Choosing N-representability conditions beyond P, Q and G: two C–C π bonds and one Li–C σ bond of lithium acetylide with its C2–C3–H angle at 165°

Lithium acetylide (C₂HLi, SMILES [Li]C#C, with its heavy atoms numbered from the left), with its C2–C3–H angle set to 165°. It lies in the xy plane. Bond lengths in Å: Li–C2 1.84; C2–C3 1.21. We keep 6 electrons in 6 localized RHF/cc-pVDZ orbitals, and freeze the other 10. Filled in the mean field: 1 = σ(Li–C2), 2 = π(C2–C3), 3 = πz(C2–C3). Empty: 4 = σ*(Li–C2), 5 = π*(C2–C3), 6 = πz*(C2–C3).

H = Σ h_pq E_pq + ½ Σ (pq|rs)(E_pq E_rs − δ_qr E_ps), where E_pq = a_p†a_q + b_p†b_q, and a and b annihilate up and down electrons. Our bounds are for this finite model, defined by these rounded integrals, with h_pq = h_qp, (pq|rs) = (qp|rs) = (rs|pq) and all others zero. All energies are in millihartree.
h11 = −2490, h22 = −2316, h33 = −2321, h44 = −1323, h55 = −2096, h66 = −2089, h12 = −5, h14 = 352, h15 = −1, h24 = −16, h25 = −196, h36 = −195, h45 = −8
(11|11) = 593, (11|22) = 372, (11|33) = 375, (11|44) = 334, (11|55) = 434, (11|66) = 431, (22|22) = 455, (22|33) = 418, (22|44) = 249, (22|55) = 472, (22|66) = 438, (33|33) = 455, (33|44) = 250, (33|55) = 438, (33|66) = 472, (44|44) = 241, (44|55) = 271, (44|66) = 270, (55|55) = 523, (55|66) = 480, (66|66) = 521
(12|12) = 25, (13|13) = 25, (14|14) = 62, (15|15) = 48, (16|16) = 47, (23|23) = 19, (24|24) = 8, (25|25) = 129, (26|26) = 13, (34|34) = 8, (35|35) = 13, (36|36) = 129, (45|45) = 10, (46|46) = 10, (56|56) = 21
(11|14) = −122, (11|24) = 3, (11|25) = 118, (11|36) = 118, (11|45) = 1, (22|12) = 1, (22|14) = −58, (22|15) = 1, (22|24) = 4, (22|25) = −6, (22|36) = −5, (22|45) = −1, (33|14) = −59, (33|24) = 4, (33|25) = −2, (33|36) = −3, (44|12) = −1, (44|14) = −42, (44|24) = 1, (44|25) = 51, (44|36) = 51, (55|14) = −85, (55|24) = 4, (55|25) = 15, (55|36) = 13, (66|14) = −84, (66|15) = 1, (66|24) = 4, (66|25) = 10, (66|36) = 12
(12|15) = 31, (12|24) = −3, (12|45) = −11, (13|16) = 31, (13|23) = 1, (13|26) = 1, (13|34) = −3, (13|46) = −11, (14|24) = −1, (14|25) = −39, (14|36) = −39, (14|45) = −1, (15|24) = −5, (15|25) = 2, (15|45) = −17, (16|26) = 2, (16|34) = −5, (16|46) = −17, (23|26) = −1, (23|56) = 17, (24|45) = 6, (25|36) = 103, (25|45) = 1, (26|35) = 13, (26|56) = 1, (34|46) = 6, (35|56) = 1, (36|45) = 1

How cheaply can we bound the energy E of the lowest singlet to within 0.2? The variational 2-RDM (two-electron reduced density matrix) lower bound, or bootstrap, is a semidefinite program. Its unknowns are the one- and two-body moments (expectation values), and it minimizes ⟨H⟩ under conditions that the true state meets. The moments that it finds, the minimizer, need not be those of any state. They can be taken real, and averaged over spin rotations and the changes of orbitals' signs that leave H unchanged. We start with the sum rules ⟨N⟩ = 6, ⟨E_pq N⟩ = 6⟨E_pq⟩ and ⟨S²⟩ = 0, and with ⟨O†O⟩ ≥ 0 for every O that removes two electrons (the P condition), adds two (Q) or moves one (G). At each step we try further conditions, going on to larger ones, up to a limit, if none gains much. We shortlist them by their results, and from that list keep the cheapest that meets the target, or else the cheapest that gains at least three quarters as much as the best.

For orbital 1, say, n1 = E11, m1 = 2 − n1, S1 is its spin, and z1, s1 and d1 project on zero, single and double occupation. A configuration lists the number of electrons in each orbital. The upper bound comes from a trial state, here the lowest singlet eigenvector, at −8302.685. Its main configurations, with their weights rounded down, are 222000 93.8%, 211011 1.9%, 202020 1.4%, 220002 1.4%, 022200 0.30%, 112110 0.26%. Numbers are computed in floating point unless they are called proved. Proved bounds are rounded outwards. Unproved energies and gains can be off by 1 in their last digit, as we round them so that they add up. Working uses the printed numbers, an expectation value given without working uses the unrounded moments, and a 0 may be a small number rounded.

Step 1. P, Q and G give −8308.567, which leaves a gap of 5.882. We show a few of the moments, rounded, in units of 10⁻⁴. We mostly pick ones that differ a lot from the trial state's, or that a test below depends on.
moment | meaning | trial state | minimizer
z1 | σ(Li–C2) empty | 59 | 111
m1m2 | holes in σ(Li–C2) times holes in π(C2–C3) | 44 | 260
m1m3 | holes in σ(Li–C2) times holes in πz(C2–C3) | 43 | 253
S1·S2 | spin correlation of σ(Li–C2) and π(C2–C3) | −11 | −22
S1·S4 | spin correlation of σ(Li–C2) and σ*(Li–C2) | −40 | −35
E41² | a pair from σ(Li–C2) to σ*(Li–C2) | −1141 | −1442
E52E63 | electrons from π(C2–C3) to π*(C2–C3) and from πz(C2–C3) to πz*(C2–C3) | −2668 | −2986
Against the trial state, the minimizer changes the terms of H that move no electrons by +8.21. Among the others, it saves most on moving two electrons from π(C2–C3) and πz(C2–C3) to π*(C2–C3) and πz*(C2–C3) (−6.72).
With K = n4 + n5 + n6 electrons excited, ⟨K(K − 1)⟩/⟨K⟩ would be 1 for double excitations alone. It is 1.12 in the trial state and 1.69 in the minimizer, whose excitations come in larger bunches.

Erdahl's T1 condition is ⟨O†O + OO†⟩ ≥ 0 for any sum O of products of three annihilators. The three-body terms cancel. T2 is like T1, but for products of a creator followed by two annihilators. The negative eigenvalues of the whole T1 matrix, over spin orbitals, add up to −1703 in those units, with most weight on products of the orbitals 156 (14%), 234 (8%), 145 (6%) and 146 (6%). Those of T2 add up to −8701, led by 1†23 (5%), 3†15 (4%), 2†16 (4%) and 2†15 (3%).

To find the numbered tests, we scan thousands of simple inequalities at the minimizer, and pick a few that it breaks, favouring short ones with a large estimated gain. For contrast, we sometimes add one that it meets.

(1) An orbital that is empty or doubly occupied acts as a spin ½ (Anderson's pseudospin), which adding a pair flips. W = ¼[(n1 − 1)(n2 − 1) + (E12² + E21²)] is a product of the pseudospins of σ(Li–C2) and π(C2–C3). It is ¼ or −¾ if neither is singly occupied, and otherwise 0. So W ≤ ¼(1 − s2).
⟨¼(1 − s2) − W⟩ = ⟨¼ m1 + ½ z2 − ¼ m1m2 − ½ E21²⟩ = ¼(254) + ½(172) − ¼(260) − ½(135) = 17, so it holds. The trial state gives 62.

(2) An odd number of electrons in σ*(Li–C2) leaves a net spin. With Y = n4 − 1 and T = 2 S1 + S4, Y + 2Tz is odd, so its square is at least 1, and averaging over rotations gives 3Y² + 4T² ≥ 3.
⟨Y²⟩ = ⟨1 − n4 + 2 d4⟩ = 10000 − 226 + 2(58) = 9890
⟨T²⟩ = ⟨3 s1 + ¾ s4 + 4 S1·S4⟩ = 3(32) + ¾(110) + 4(−35) = 38.5
⟨3Y² + 4T² − 3⟩ = 3(9890) + 4(38.5) − 30000 = −176, which is impossible. The trial state gives 139. Mixing in 176/315 ≈ 56% of the trial state would repair it, so alone it can close at most that much of the gap.

(3) The spin of σ(Li–C2) can't pair fully with π(C2–C3), πz(C2–C3) and σ*(Li–C2) at once. They have spin j ≤ 3/2, and its product with a spin ½ is at least −(j + 1)/2. So S1·(S2 + S3 + S4) ≥ −(5/4) s1.
⟨(5/4) s1 + S1·S2 + S1·S3 + S1·S4⟩ = (5/4)(32) + (−22) + (−20) + (−35) = −37, which is impossible. The trial state gives 19. So alone it can close at most 37/56 ≈ 66% of the gap.

Braces limit O to some orbitals. Three sets in braces give the orbitals for each of O's three factors. Doublet or quartet limits O to that spin. We can ask that a few orbitals have a positive reduced density matrix, with only the electron numbers and spins that the other orbitals can complete. Its higher moments are new unknowns, shared with any other condition on those orbitals.
A condition's cost is its number of Lagrange multipliers: one for an equation or inequality, and r(r + 1)/2 for each spin block with r rows, which makes 2034 for P, Q and G. Its least eigenvalue is that of its matrix at the current minimizer, in the moments' units, with a row for each distinct product of operators. Its gain is the rise in the bound when we add it and solve again. A density matrix has a row for each allowed state. Higher moments are chosen to make the least eigenvalue as large as possible, even where kept conditions share them.
To search for good orbitals for a type of condition, we estimate the gains of many choices, solve with up to three of the most promising, and list the best. Other candidates may just take the orbitals of a numbered test. In all we solve with 16 conditions, and list 7.
condition | cost | least eigenvalue | gain
(2) alone | 1 | – | 0.105
(3) alone | 1 | – | 0.416
density matrix of {1,4} | 15 | −3.3 | 0.222
T1 on {1,4,5} | 37 | −21 | 0.218
quartet T2 on {1,2,4} | 45 | −26 | 0.312
doublet T1 on {1,2}{1,4,5}{2,4,5} | 171 | −57 | 1.269
quartet T2 on {1,4,6}†{1,4,6}{3,4,6} | 171 | −48 | 1.206
We keep doublet T1 on {1,2}{1,4,5}{2,4,5}, and the gap falls to 4.613.

Step 2.
moment | meaning | trial state | minimizer
z1 | σ(Li–C2) empty | 59 | 101
m1n6 | holes in σ(Li–C2) times electrons in πz*(C2–C3) | 93 | 301
n4n6 | electrons in σ*(Li–C2) times electrons in πz*(C2–C3) | 41 | 222
S1·S2 | spin correlation of σ(Li–C2) and π(C2–C3) | −11 | −16
E52E63 | electrons from π(C2–C3) to π*(C2–C3) and from πz(C2–C3) to πz*(C2–C3) | −2668 | −2893
⟨K(K − 1)⟩/⟨K⟩ is 1.49, against 1.12 in the trial state.

The negative eigenvalues of T1 add up to −1105, led by 156 (11%), 356 (6%), 234 (6%) and 166 (6%). Those of T2 add up to −5886, led by 6†34 (5%), 3†16 (5%), 1†23 (3%) and 6†14 (3%).

(4) W = 2 S1·S4 + S1·S2 vanishes unless σ(Li–C2) has an unpaired electron. If only orbital 4 has one too, W ≥ −3/2, and if only 2 has, W ≥ −¾. If both have, W is ¾ in the quartet and −¾ ± ½√3 in the doublets. So, rounding down, W ≥ −(13/8) s1.
⟨(13/8) s1 + 2 S1·S4 + S1·S2⟩ = (13/8)(33) + 2(−36) + (−16) ≈ −34, which is impossible. The trial state gives 14.3.

(5) The spin of πz*(C2–C3) can couple to σ(Li–C2) only while that holds one electron, and S1·S6 is −¾ in a singlet and ¼ in a triplet. So S1·S6 ≤ ¼ s1.
⟨¼ s1 − S1·S6⟩ = ¼(33) − 26 = −17.75, which is impossible. The trial state gives 9.5. So alone it can close at most 17.75/27.25 ≈ 65% of the gap.

(6) Let T = S1 + S2 + S5, the spin of σ(Li–C2), π(C2–C3) and π*(C2–C3), and X = s2 − s1 − s5. If just 2 is singly occupied, X = 1 and a spin is left over, so T² ≥ ¾. Otherwise X ≤ 0. So T² ≥ ¾X.
⟨T² − ¾X⟩ = ⟨(3/2) s1 + (3/2) s5 + 2 S1·S2 + 2 S1·S5 + 2 S2·S5⟩ = (3/2)(33) + (3/2)(222) + 2(−16) + 2(15) + 2(−154) = 72.5, so it holds. The trial state gives 135.

Occupation probabilities are only the diagonal of a density matrix: each pattern of up and down electrons on the orbitals gets a nonnegative probability.
We solve with 18 conditions, and list 9.
condition | cost | least eigenvalue | gain
(5) alone | 1 | – | 0.154
density matrix of {1,6} | 15 | −8.7 | 0.154
occupation probabilities of {1,4,5} | 36 | −0.48 | 0.128
T1 on {1,3,6} | 37 | −7.2 | 0.039
quartet T2 on {1,2,4} | 45 | −12 | 0.270
density matrix of {1,2,4} | 105 | −0.82 | 0.420
(4) for every choice of orbitals | 120 | – | 0.321
doublet T1 on {1,4}{1,3,6}{3,4,6} | 171 | −40 | 0.837
quartet T2 on {1,4,6}†{1,4,6}{3,4,6} | 171 | −46 | 0.821
We keep doublet T1 on {1,4}{1,3,6}{3,4,6}, and the gap falls to 3.776.

Step 3.
moment | meaning | trial state | minimizer
z1 | σ(Li–C2) empty | 59 | 84
S1·S5 | spin correlation of σ(Li–C2) and π*(C2–C3) | 7 | 14
S2·S3 | spin correlation of π(C2–C3) and πz(C2–C3) | −60 | −103
S3·S5 | spin correlation of πz(C2–C3) and π*(C2–C3) | 40 | 69
E62E53 | electrons from π(C2–C3) to πz*(C2–C3) and from πz(C2–C3) to π*(C2–C3) | 571 | 356

The negative eigenvalues of T1 add up to −488, led by 356 (10%), 236 (8%), 235 (7%) and 336 (7%). Those of T2 add up to −3134, led by 1†23 (3%), 6†36 (3%), 5†25 (3%) and 3†15 (3%).

(7) W = S1·S4 − S1·S5 vanishes unless σ(Li–C2) has an unpaired electron. If only orbital 4 has one too, W ≥ −¾, and if only 5 has, W ≥ −¼. If both have, W is 0 in the quartet and ±½√3 in the doublets. So, rounding down, W ≥ −⅞ s1.
⟨⅞ s1 + S1·S4 − S1·S5⟩ = ⅞(41) + (−39) − 14 ≈ −17.1, which is impossible. The trial state gives 10.1. So alone it can close at most 17.1/27.2 ≈ 63% of the gap.

T2′ extends T2 by letting each of its two squares add its own single annihilators, on any of the same orbitals, to O.
We solve with 36 conditions, and list 12. From a long list like this one we also drop some at random, but never the best of all.
condition | cost | least eigenvalue | gain
(7) alone | 1 | – | 0.160
occupation probabilities of {1,4,5} | 36 | −0.36 | 0.070
quartet T2 on {1,2,4} | 45 | −8.8 | 0.138
quartet T2 on {4,5,6}†{2,5,6}{3,5,6} | 171 | −12 | 0.273
doublet T1 on {5,6}{1,2,3}{1,2,3} | 171 | −23 | 0.473
T1 on {1,3,4,6} | 220 | −11 | 0.067
quartet T2 on {1,2,4,5} | 300 | −13 | 0.296
density matrices of {1,2,4}, {1,4,5} and {1,4,6} | 315 | −0.84 | 0.232
T2′ on {5,6}†{2,3}{5,6} | 336 | −22 | 0.374
T2 on {1,3,4}†{2,5}{1,3,4} | 837 | −18 | 0.314
T1 on {1,2,3,5,6} | 875 | −25 | 0.589
T1 on {5,6}{1,2,3}{1,2,3,4,5,6} | 1023 | −28 | 0.940
We keep T1 on {5,6}{1,2,3}{1,2,3,4,5,6}, and the gap falls to 2.836.

Step 4.
moment | meaning | trial state | minimizer
m2 | holes in π(C2–C3) | 540 | 585
m1m2 | holes in σ(Li–C2) times holes in π(C2–C3) | 44 | 100
m1n5 | holes in σ(Li–C2) times electrons in π*(C2–C3) | 96 | 156
E52² | a pair from π(C2–C3) to π*(C2–C3) | −2406 | −2484
E52E63 | electrons from π(C2–C3) to π*(C2–C3) and from πz(C2–C3) to πz*(C2–C3) | −2668 | −2895
Against the trial state, the minimizer changes the terms of H that move no electrons by +4.99. Among the others, it saves most on moving two electrons from π(C2–C3) and πz(C2–C3) to π*(C2–C3) and πz*(C2–C3) (−4.60).

The negative eigenvalues of T1 add up to −162, led by 134 (10%), 366 (7%), 124 (6%) and 114 (6%). Those of T2 add up to −1324, led by 1†14 (4%), 6†14 (4%), 5†25 (3%) and 1†15 (3%).

The stability condition is ⟨[O†, [H, O]]⟩ ≥ 0 for every combination O of the E_pq, which keeps N and S and so can't lower the energy.
We solve with 25 conditions, and list 12.
condition | cost | least eigenvalue | gain
quartet T2 on {1,2,4,5} | 300 | −7.3 | 0.131
stability condition | 666 | – | 0.000
quartet T2 on {1,4,5,6}†{1,4,5,6}{2,4,5,6} | 820 | −8.0 | 0.237
density matrix of {1,2,4,5} | 860 | −0.48 | 0.448
T1 on {1,2,4,5,6} | 875 | −7.1 | 0.102
doublet T1 on {1,4,5}{4,5,6}{1,2,3,5,6} | 1176 | −6.3 | 0.300
doublet T1 | 2485 | −12 | 0.733
all of T1 | 2695 | −12 | 0.733
quartet T2 on {1,3,4,5,6}†{1,3,4,5,6}{2,3,4,5,6} | 2850 | −12 | 0.514
T2′ on {1,2,4,5} | 2928 | −16 | 0.257
T2 on {1,2,3,5}†{1,2,3,5}{1,4,5,6} | 7706 | −14 | 0.476
T2′ on {1,2,3,4,5,6}†{1,4,6}{1,2,3,5,6} | 16824 | −36 | 1.129
We keep T2′ on {1,2,3,4,5,6}†{1,4,6}{1,2,3,5,6}, and the gap falls to 1.707.

We stop here, as the conditions have grown too costly.

These four additions cost 18189, and fall short of the target. Leaving out each addition in turn would lose 0.000, 0.000, 0.074 and 1.129. For comparison, P, Q and G would leave 2.103 with all of T1 at a cost of 2695, or 0.536 with all of T2′ at a cost of 30201.

For the conditions that we kept, the Lagrange multipliers write H as a constant plus terms with nonnegative expectation values (a sum-of-squares certificate, too long to print). Rounding them and the trial state, checking in exact arithmetic and rounding the result outwards proves −8304.392 ≤ E ≤ −8302.684.
Evaluating the certificate in the trial state shows where the remaining gap is, rounded so as to add up: 0.054 in P, 0.175 in Q, 0.795 in G, 0.132 in T1 on {5,6}{1,2,3}{1,2,3,4,5,6} and 0.551 in T2′ on {1,2,3,4,5,6}†{1,4,6}{1,2,3,5,6}. The other conditions have under 0.001 each.